Band minimum with Rashba spin–orbit coupling, in a centred rectangular lattice with plane group cm

A spin-½ particle in the infinite plane has H = p² + 1.5 p₁σy − 1.5 p₂σx + V, where p₁ and p₂ are the components of −i∇ along ∇x and across it (on the side of ∇y), and

V = −1.5 C₁ + C₂ − 0.6 C₃
C₁ = cos x sin y
C₂ = cos 2y
C₃ = sin 2y

The coordinates are the phases bᵢ·r of the conventional cell's reciprocal basis, so ∇² = ∂x² + 0.75∂y², with energies in units of ħ²b₁²/2m. Reciprocal vectors G = (h, j) have integer entries with h + j even, and |G|² = h² + 0.75j². Bound its least energy E₁ over all Bloch vectors.

Bounds are rounded outwards (lower ones down, upper ones up), and squared distances are rounded up. Percentages come from the printed numbers.

Term by term V ≥ −(1.5×1 + 1×1 + 0.6×1) = −3.1, and subdividing the cell proves V ≥ v = −2.63. First bound E₀, the least energy of p² + V, whose eigenfunction is positive and so fully symmetric.

function | t = p² | mean square
f₁ = 1 | 0 | 1
f₂ = cos x cos y | 1.75 | 1/4
f₃ = cos x sin y | 1.75 | 1/4
f₄ = cos 2y | 3 | 1/2
f₅ = sin 2y | 3 | 1/2
f₆ = cos 2x | 4 | 1/2
f₇ = cos 2x cos 2y | 7 | 1/4
f₈ = cos x cos 3y | 7.75 | 1/4
f₉ = cos x sin 3y | 7.75 | 1/4

C₁f₁ = f₃
C₂f₁ = f₄
C₃f₁ = f₅
Vf₁ = −1.5 f₃ + f₄ − 0.6 f₅
C₁f₃ = (1/4) f₁ − (1/4) f₄ + (1/4) f₆ − (1/4) f₇
C₂f₃ = −(1/2) f₃ + (1/2) f₉
C₃f₃ = (1/2) f₂ − (1/2) f₈
Vf₃ = −0.375 f₁ − 0.3 f₂ − 0.5 f₃ + 0.375 f₄ − 0.375 f₆ + 0.375 f₇ + 0.3 f₈ + 0.5 f₉

Orthogonal to f₁ and f₃, p² + V ≥ t + v ≥ 1.75 − 2.63 = −0.88. So E = −1.105 is a lower bound if the Schur complement of p² + V − E on f₁ and f₃ is nonnegative. Each other function lowers that by at most the product of its couplings over t + v − E, which leaves [[a, b], [b, c]], with
a = 1.105 − 0.68/1.475 ≥ 0.6439
c = 0.58875 − 0.0225/0.225 − 0.0703125/1.475 − 0.0703125/2.475 − (9/256)/5.475 − 0.085/6.225 ≥ 0.3925
|b| = |−0.375 − 0.1875/1.475| ≤ 0.5022
As a > 0 and ac ≥ b², E₀ ≥ −1.105. From above, f₁ + u f₃ has energy (−0.75 u + 0.3125 u²)/(1 + 0.25 u²), and u = 0.94 gives E₀ ≤ −0.351. More functions give −0.6516 ≤ E₀ ≤ −0.6515.

Without V the least energy is min [p² − 1.5 |p|] = −0.5625, so E₁ ≥ −3.193. Multiplying the minimizing spinor plane wave by that eigenfunction gives E₁ ≤ E₀ − 0.5625 ≤ −1.214. Completing squares, H = (p₁ + 0.75σy)² + (p₂ − 0.75σx)² − 1.125 + V. A gauge field, even a matrix one, can't bring the kinetic energy below that of the spinor's modulus, so this diamagnetic inequality gives E₁ ≥ E₀ − 1.125 ≥ −1.777. Or give a share s of p² to the spin terms and the rest to V, and add the two parts' least energies. These rows include the best of s = 0.1, 0.2, …, 0.9:

s | spin part ≥ | lattice part ≥ | E₁ ≥
0.4 | −1.407 | −0.986 | −2.393
0.6 | −0.938 | −1.247 | −2.185
0.8 | −0.704 | −1.623 | −2.327

V's symmetries, with the spin turned to match, and time reversal leave 1/4 of the zone, a quadrilateral with corners Γ = (0, 0), (0, 1), (7/8, 0) and (1/8, 1). Keep 82 spinor waves, and use H ≥ p² − 1.5 |p| − 2.63 on the rest, with |p| ≥ |G| − max |k|, in a Schur complement at energy 0.8, to get a lower matrix. Cut the domain into cells, and let μ be the lower matrix's least eigenvalue at k, which is at most the lowest band there. For any point c, μ − |k − c|² is concave in k, so its least value at the corners bounds the whole cell. With rounded entries, eight triangles give E₁ ≥ −1.592:

corners | μ there | c | squared distance to c | least difference
Γ, (0, 1/2), (1/16, 1/2) | −1.451, −1.490, −1.491 | (0.04, 0.3) | 0.070, 0.032, 0.031 | −1.522
Γ, (7/16, 0), (1/2, 1/2) | −1.451, −1.500, −1.492 | (0.27, 0.27) | 0.128, 0.083, 0.093 | −1.585
Γ, (1/2, 1/2), (1/16, 1/2) | −1.451, −1.492, −1.491 | (0.27, 0.27) | 0.128, 0.093, 0.083 | −1.585
(0, 1/2), (0, 1), (1/16, 1/2) | −1.490, −1.519, −1.491 | (0.03, 0.79) | 0.064, 0.034, 0.065 | −1.556
(1/16, 1/2), (0, 1), (1/8, 1) | −1.491, −1.519, −1.520 | (0.07, 0.79) | 0.064, 0.038, 0.037 | −1.557
(1/16, 1/2), (1/2, 1/2), (1/8, 1) | −1.491, −1.492, −1.520 | (0.28, 0.76) | 0.099, 0.100, 0.068 | −1.592
(7/16, 0), (11/16, 1/4), (1/2, 1/2) | −1.500, −1.508, −1.492 | (0.5, 0.23) | 0.044, 0.036, 0.055 | −1.547
(7/16, 0), (7/8, 0), (11/16, 1/4) | −1.500, −1.520, −1.508 | (0.68, 0) | 0.059, 0.039, 0.047 | −1.559

Ritz's value at (1/16, 1), found by the bisection below, gives E₁ ≤ −1.51888. The slack is the distance to the best upper bound, as a share of E₀ − E₁ ≈ 0.867. Now bisect the worst cell repeatedly, each half keeping its parent's bound if that is better. Here the corner values and distances aren't rounded.

method | E₁ ≥ | slack | time
diamagnetic | −1.777 | 30% | –
sharing, s = 0.6 | −2.185 | 77% | –
two triangles | −1.849 | 38% | 9 ms
eight triangles | −1.589 | 8.1% | 51 ms
30 triangles | −1.5279 | 1.0% | 0.2 s
120 triangles | −1.51942 | 0.062% | 0.8 s

So −1.51942 ≤ E₁ ≤ −1.51888. At Γ the band is at least −1.451, so the minimum isn't there. The spin terms gain between 1.54 and 1.55 times what they do without V. At other couplings:

spin–orbit terms times | E₀ − E₁ | without V | a near-best k
0.5 | [0.225, 0.226] | 0.141 | (0, 0.50)
1 | [0.867, 0.868] | 0.563 | (0.06, 1.00)
1.5 | [1.772, 1.774] | 1.266 | (0.33, 0)